Bounds on the magnetization curve of the spin-1 Heisenberg antiferromagnet on the Cairo pentagonal lattice, J = (1, 1/2)

Spins 1 sit on the infinite Cairo pentagonal lattice (the dual of the tiling 3².4.3.4). Its 2D cell has six sites (A1, A2, B1 to B4), and B2(0,−1) is B2 shifted by (0,−1) cells. Each cell's ten bonds form two symmetry classes:
class 1, J₁ = 1: A1–B1, A1–B2(0,−1), A1–B3, A1–B4, A2–B1(1,0), A2–B2, A2–B3, A2–B4(1,1) (making a connected net)
class 2, J₂ = 1/2: B1–B2, B3–B4(1,0) (making dimers)
H = Σ J Sᵢ·Sⱼ − h Σ Sᶻᵢ counts each bond once, with ħ = 1. Bound the ground-state energy per site e at every h ≥ 0, and the field h* at which all spins become polarized.

Decimal bounds and ranges are rounded outwards (lower ends down, upper ends up). Gaps and the trial energy's size come from the rounded bounds.

Let c₁, c₂ be the mean of ⟨S·S⟩ over each class, and m that of ⟨Sᶻ⟩, which by site letter is m = (1/3)m(A) + (2/3)m(B). Then e = (4/3)c₁ + (1/6)c₂ − hm. A piece with total spin T has Tᶻ ≤ T, so any rising line under its levels, plotted against T, is an operator inequality in Tᶻ. Averaged over the piece's symmetry copies, it holds for these means in any state. S₁, S₂, … are a piece's spins as listed, and a sum of spins shares its letter with its quantum number.

The bond A1–B1 has levels −2, −1, 1 at T = 0, 1, 2, so c₁ ≥ max[−2, m(A) + m(B) − 2, 2m(A) + 2m(B) − 3].
The bond B1–B2 likewise gives c₂ ≥ max[−2, 2m(B) − 2, 4m(B) − 3].
(a) On the four-arm star {A1, B1, B3, B4, B2(0,−1)}, K = S₂+S₃+S₄+S₅ and T = S₁+K give S₁·K = (1/2)T(T+1) − (1/2)K(K+1) − 1. Its lowest level for each T is −2, −3, −4, −5, −1, 4 at T = 0, 1, 2, 3, 4, 5, and Tᶻ averages to m(A) + 4m(B). So
  4c₁ ≥ max[−5, 4m(A) + 16m(B) − 17, 5m(A) + 20m(B) − 21].

Minimizing e under these, with c₁ ≤ 1, c₂ ≤ 1, |m(A)| ≤ 1 and |m(B)| ≤ 1, gives a broken line:
h | optimal c₁, c₂ | optimal m(A), m(B) | e ≥
0 to 1 | −5/4, −2 | 3/4, 0 | −2 − (1/4)h
1 to 2 | −5/4, −1 | 1/4, 1/2 | −11/6 − (5/12)h
2 to 4 | −5/4, 0 | 0, 3/4 | −5/3 − (1/2)h
4 to 13/2 | −1, 0 | 1/4, 3/4 | −4/3 − (7/12)h
13/2 to 7 | −1/4, 1/2 | 1/2, 7/8 | −1/4 − (3/4)h
above 7 | 1, 1 | 1, 1 | 3/2 − h
As e is concave in h, and its slope is at least −1, only the corners need proof, each by a positive combination of the inequalities. For example:
  h = 0: e = (1/6)c₂ + (4/3)c₁ ≥ −1/3 − 5/3 = −2
  h = 4: e = (10/9)(c₁ − m(A) − m(B)) + (1/6)(c₂ − 4m(B)) + (2/9)(c₁ − m(A) − 4m(B)) ≥ −20/9 − 1/2 − 17/18 = −11/3
  h = 7: e = (8/9)(c₁ − 2m(A) − 2m(B)) + (1/6)(c₂ − 4m(B)) + (1/9)(4c₁ − 5m(A) − 20m(B)) ≥ −8/3 − 1/2 − 7/3 = −11/2

Trial states give upper bounds. In the cone state the spins have azimuth 0° at A1, 0° at A2, 180° at B1, 180° at B2, 180° at B3, 180° at B4 in every cell, and one polar angle θ. So e ≤ −(7/6) sin²θ + (3/2) cos²θ − h cos θ, which is least at cos θ = (3/16)h, up to 1.
State 1 has A1 and A2 down and the rest up: c₁ = −1, c₂ = 1 and m = 1/3, so e ≤ −7/6 − (1/3)h.
State 2 has all spins up: c₁ = 1, c₂ = 1 and m = 1, so e ≤ 3/2 − h.

The pieces are added one at a time below. Gaps are relative to 1.166, the size of the trial energy at h = 0. The last column is what the inequalities allow once e is at most the trial energy, before that is rounded.
h | e ≥ from bonds | with (a) | e ≤ | gap | m over its saturated value
0 | −3.000 | −2.000 | −1.166 (state 1) | 72% | ≤ 0.61
1 | −3.000 | −2.250 | −1.500 (state 1) | 64% | ≤ 0.66
2 | −3.167 | −2.667 | −1.833 (state 1) | 72% | ≤ 0.74
3 | −3.500 | −3.167 | −2.166 (state 1) | 86% | 0.05 to 0.84
4 | −3.834 | −3.667 | −2.666 (cone) | 86% | 0.16 to 0.95
5 | −4.500 | −4.250 | −3.510 (cone) | 63% | 0.31 to 1.00
6 | −5.167 | −4.834 | −4.500 (state 2) | 29% | 0.45 to 1.00

Above h = 7 the lower bound equals the polarized state's energy, so h* ≤ 7. The cone is lower than that state up to h = 16/3. Small tilts εu, with u = 2, 2, −1, −1, −1, −1 on A1, A2, B1, B2, B3, B4, do better. As Σ(uᵢ − uⱼ)² is 72 and 0 by class, they change a cell's energy by ε²/2 times hΣSᵢuᵢ² − ΣJSᵢSⱼ(uᵢ − uⱼ)² = 12h − 72, which is negative for h < 6. So 6.000 ≤ h* ≤ 7.000.